Saturation field of competing exchange on a modulated simple cubic lattice, J = (0.6, 0.8, 0.8, −1)

Spins 1/2 sit on an infinite simple cubic lattice with a periodic pattern of couplings. Its 3D cell has eight sites (A1 to A8), and A4(0,−1,0) is A4 shifted by (0,−1,0) cells. Each cell's 24 bonds form four symmetry classes:
class 1, J₁ = 0.6: A1–A4(0,−1,0), A2–A8, A3–A7, A5–A6(0,1,0) (making dimers)
class 2, J₂ = 0.8: A1–A2, A1–A2(1,0,0), A3–A4, A3–A4(1,0,0), A5–A7, A5–A7(−1,0,0), A6–A8, A6–A8(1,0,0) (making chains)
class 3, J₃ = 0.8: A1–A3, A1–A8(0,0,−1), A2–A4, A2–A6(−1,0,−1), A3–A5(0,0,−1), A4–A7(−1,0,−1), A5–A8, A6–A7 (making squares)
class 4, J₄ = −1: A1–A6, A2–A3(−1,−1,0), A4–A5, A7–A8(1,1,0) (making dimers)
H = Σ J Sᵢ·Sⱼ − h Σ Sᶻᵢ counts each bond once, with ħ = 1. Bound h*, the least h at which the fully polarized state is a ground state.

Bounds are rounded outwards (lower ones down, upper ones up). Gaps and percentages come from the printed bounds.

Let p₁, p₂, p₃, p₄ average the singlet projector Π = 1/4 − S·S by class, and n average ν = 1/2 − Sᶻ. A cell's energy exceeds the polarized state's by −2.4 p₁ − 6.4 p₂ − 6.4 p₃ + 4p₄ + 8hn. Since 0 ≤ Πᵢⱼ ≤ νᵢ + νⱼ, and the antiferromagnetic couplings sum to 3.8 at A1, h* ≤ 3.8.

Give a magnon, or one flipped spin, the amplitudes u = 1, −1, −1, 1, 1, 1, −1, −1 on A1, A2, A3, A4, A5, A6, A7, A8 in every cell. A bond's Π is then (Δu)²/2, and by class Σ(Δu)² is 0, 8 × 2² = 32, 8 × 2² = 32 and 0. So h* ≥ (0.8 × 32 + 0.8 × 32)/(2 × 8) = 16/5 = 3.2.

Each of these optimized states lies below the polarized one for h under its entry, by interval arithmetic.
state | h* ≥
one magnon, with Bloch phases (0°, 0°, 78°) per cell | 3.209
eight unentangled spins, repeated by (1,0,0) (0,1,0) (0,0,1), with n = 0.06 | 2.995
one 16-site cluster, repeated by (1,1,−1) (1,0,1) (0,1,0), with n = 0.10 | 3.006
one 16-site cluster joined by four 4-site gates, repeated by (1,1,−1) (1,0,1) (0,1,0), with n = 0.10 | 3.009
A search for compact bound states of two, three or four magnons found none that beats one magnon.

Spread the coefficients of −2.4 p₁ − 6.4 p₂ − 6.4 p₃ + 4p₄ + 8hn over a cluster to make an operator W, perhaps with added terms whose weights cancel over equivalent places. If W ≥ 0, then summing its symmetry copies shows that no state lies below the polarized one, so h* ≤ h. Here are five of 38 clusters tried with tuned weights, each the best trade-off of bound and simplicity in its size range, except IV, picked as a weaker contrast:
I, a square with four of its 16 neighbours: A1, A2, A4, A3, A5, A6, A7, A8
II, a square with six of its 16 neighbours: A1, A2, A8, A6, A3(−1,−1,0), A7(−1,−1,0), A4(0,−1,0), A5(0,−1,0), A3, A7
III, a square with eight of its 16 neighbours: A1, A2, A8, A6, A3(−1,−1,0), A7(−1,−1,0), A4(0,−1,0), A5(0,−1,0), A3, A7, A2(1,0,0), A8(1,0,0)
IV, a square with eight of its 16 neighbours: A1, A3, A7, A6, A2(1,1,0), A8(1,1,0), A4(0,−1,0), A5(0,−1,0), A4, A5, A4(1,0,0), A5(1,0,0)
V, a class-4 bond with eight of its ten neighbours and four further sites: A1, A6, A3, A7, A4(0,−1,0), A5(0,−1,0), A2, A8, A2(1,0,0), A8(1,0,0), A3(0,−1,0), A7(0,−1,0), A3(−1,−1,0), A7(−1,−1,0)
The table has the best h at which a search by Newton's method certified each, to 0.001, with the number of free weights in brackets.
cluster | sites | equal weights | tuned weights | added pair terms | added three-site terms | gap relative to 3.209 | seconds
I | 8 | 3.463 | 3.236 (1) | none free | none free | 0.84% | 3
II | 10 | 4.918 | 3.212 (10) | 3.212 (32) | 3.212 (120) | 0.093% | 3
III | 12 | 6.102 | 3.212 (13) | 3.212 (49) | not run | 0.093% | 5
IV | 12 | 6.835 | 3.236 (9) | 3.213 (23) | not run | 0.12% | 8
V | 14 | 6.686 | 3.212 (10) | 3.212 (36) | not run | 0.093% | 17

At h = 3.22, number the sites of II from 1 to 10 and share out these weights evenly:
Π, class 1, total −2.4: −0.7 over 1–7, 4–8; −0.35 over 2–3; −0.35 over 5–6; −1 over 9–10
Π, class 2, total −6.4: −3.2 over 1–2, 3–4; −3.2 over 5–7, 6–8
Π, class 3, total −6.4: −6.4 over 1–9, 4–10
Π, class 4, total 4: 2.12 over 1–4; 1.25 over 2–5, 3–6; 0.63 over 7–8
ν, total 25.76: 9.12 over 1, 4; 3.21 over 2, 3; 3.22 over 5, 6; 3.21 over 7, 8; 7 over 9, 10
With 1 to 6 flipped spins, W's lowest levels are 0.0063, 0.034, 0.11, 0.25, 1.6, 3.7, and no other sector of flipped spins goes below the least of them. Interval Cholesky factorization proves W ≥ 0.0063 outside the polarized state, where it vanishes, so h* ≤ 3.22. The table's 3.212 comes from a separate certificate at that h, with the weights tuned to seven decimals.

The best upper bound is the table's entry for II with tuned weights, whose certificate isn't printed. So 3.209 ≤ h* ≤ 3.212. Cluster II closes 99% of the distance from 3.8 to 3.209.